Concavity in a coupling for Rydberg atoms with blockade on a bow tie

The bonds ⟨ij⟩ are 1–2, 1–3, 2–3, 3–4, 3–5, 4–5. Each atom is 0 or 1 (excited, at energy δ), and bonded atoms are never both excited. Each allowed flip has amplitude −g. Bound the lowest eigenvalue E(δ) over the whole range given, and at its midpoint the ground-state mean O of dH/dδ, which is the number of excited sites.
  (a) g = 1; −6 ≤ δ ≤ −2
  (b) g = 2; −1 ≤ δ ≤ 3

Bounds are rounded outwards (lower ones down, upper ones up). Percentages come from the rounded numbers as printed.

(a) No off-diagonal element is positive, so by Perron–Frobenius some ground state is nonnegative and has every symmetry. Up to the site permutations (1 4 2 5) and (1 2), the amplitudes (with their weights) are ψ₁ on 00000 (1), ψ₂ on 10000 (4), ψ₃ on 00100 (1), ψ₄ on 10010 (4). The weight w counts the configurations that share an amplitude. H is symmetric for the squared norm Σ wψ², and ⟨H⟩ = Σ wψ(Hψ)/Σ wψ². On the amplitudes, H acts as
  (Hψ)₁ = −4ψ₂ − ψ₃
  (Hψ)₂ = −ψ₁ + δψ₂ − 2ψ₄
  (Hψ)₃ = −ψ₁ + δψ₃
  (Hψ)₄ = −2ψ₂ + 2δψ₄

For any positive ψ, the lowest level is a weighted average of the entry-by-entry ratios Hψ/ψ, as the overlap of ψ with that nonnegative ground state shows. So the least ratio is a lower bound (Barta). Barta's bound at the two ends:
  at δ = −6, ψ = (5, 15, 1, 47) gives Hψ = (−61, −189, −11, −594) and E ≥ −594/47 ≥ −12.64
  at δ = −2, ψ = (31, 40, 9, 54) gives Hψ = (−169, −219, −49, −296) and E ≥ −148/27 ≥ −5.49
A minimum of linear functions is concave, so in between E lies above the chord through these bounds: E ≥ −1.915 + 1.7875δ.

The trial state (3, 6, 1, 13) gives
  E ≤ [−75 − 696 − 3 − 624 + (144 + 1 + 1352)δ]/(9 + 144 + 1 + 676) = (−1398 + 1497δ)/830,
so −9.065 ≤ E(−4) ≤ −8.89. The midpoint's ground state is a trial state at both ends, so E(midpoint ± s) ≤ E(midpoint) ± sO. Thus (−5.49 + 8.89)/2 ≤ O ≤ (−8.89 + 12.64)/2, or 1.700 ≤ O ≤ 1.875. Numerically (uncertified) E(−4) ≈ −8.901 and O ≈ 1.815, so the range is 9.6% of |O|.

(b) Now
  (Hψ)₁ = −8ψ₂ − 2ψ₃
  (Hψ)₂ = −2ψ₁ + δψ₂ − 4ψ₄
  (Hψ)₃ = −2ψ₁ + δψ₃
  (Hψ)₄ = −4ψ₂ + 2δψ₄

Barta's bound at the two ends:
  at δ = −1, ψ = (44, 34, 15, 28) gives Hψ = (−302, −234, −103, −192) and E ≥ −117/17 ≥ −6.89
  at δ = 3, ψ = (43, 17, 13, 7) gives Hψ = (−162, −63, −47, −26) and E ≥ −162/43 ≥ −3.77
The chord gives E ≥ −6.11 + 0.78δ.

The trial state (13, 7, 4, 4) gives
  E ≤ [−832 − 1176 − 104 − 448 + (196 + 16 + 128)δ]/(169 + 196 + 16 + 64) = (−2560 + 340δ)/445,
so −5.330 ≤ E(1) ≤ −4.98. The ends then give (−3.77 + 4.98)/2 ≤ O ≤ (−4.98 + 6.89)/2, or 0.605 ≤ O ≤ 0.955. Numerically E(1) ≈ −4.990 and O ≈ 0.768, so the range is 46% of |O|.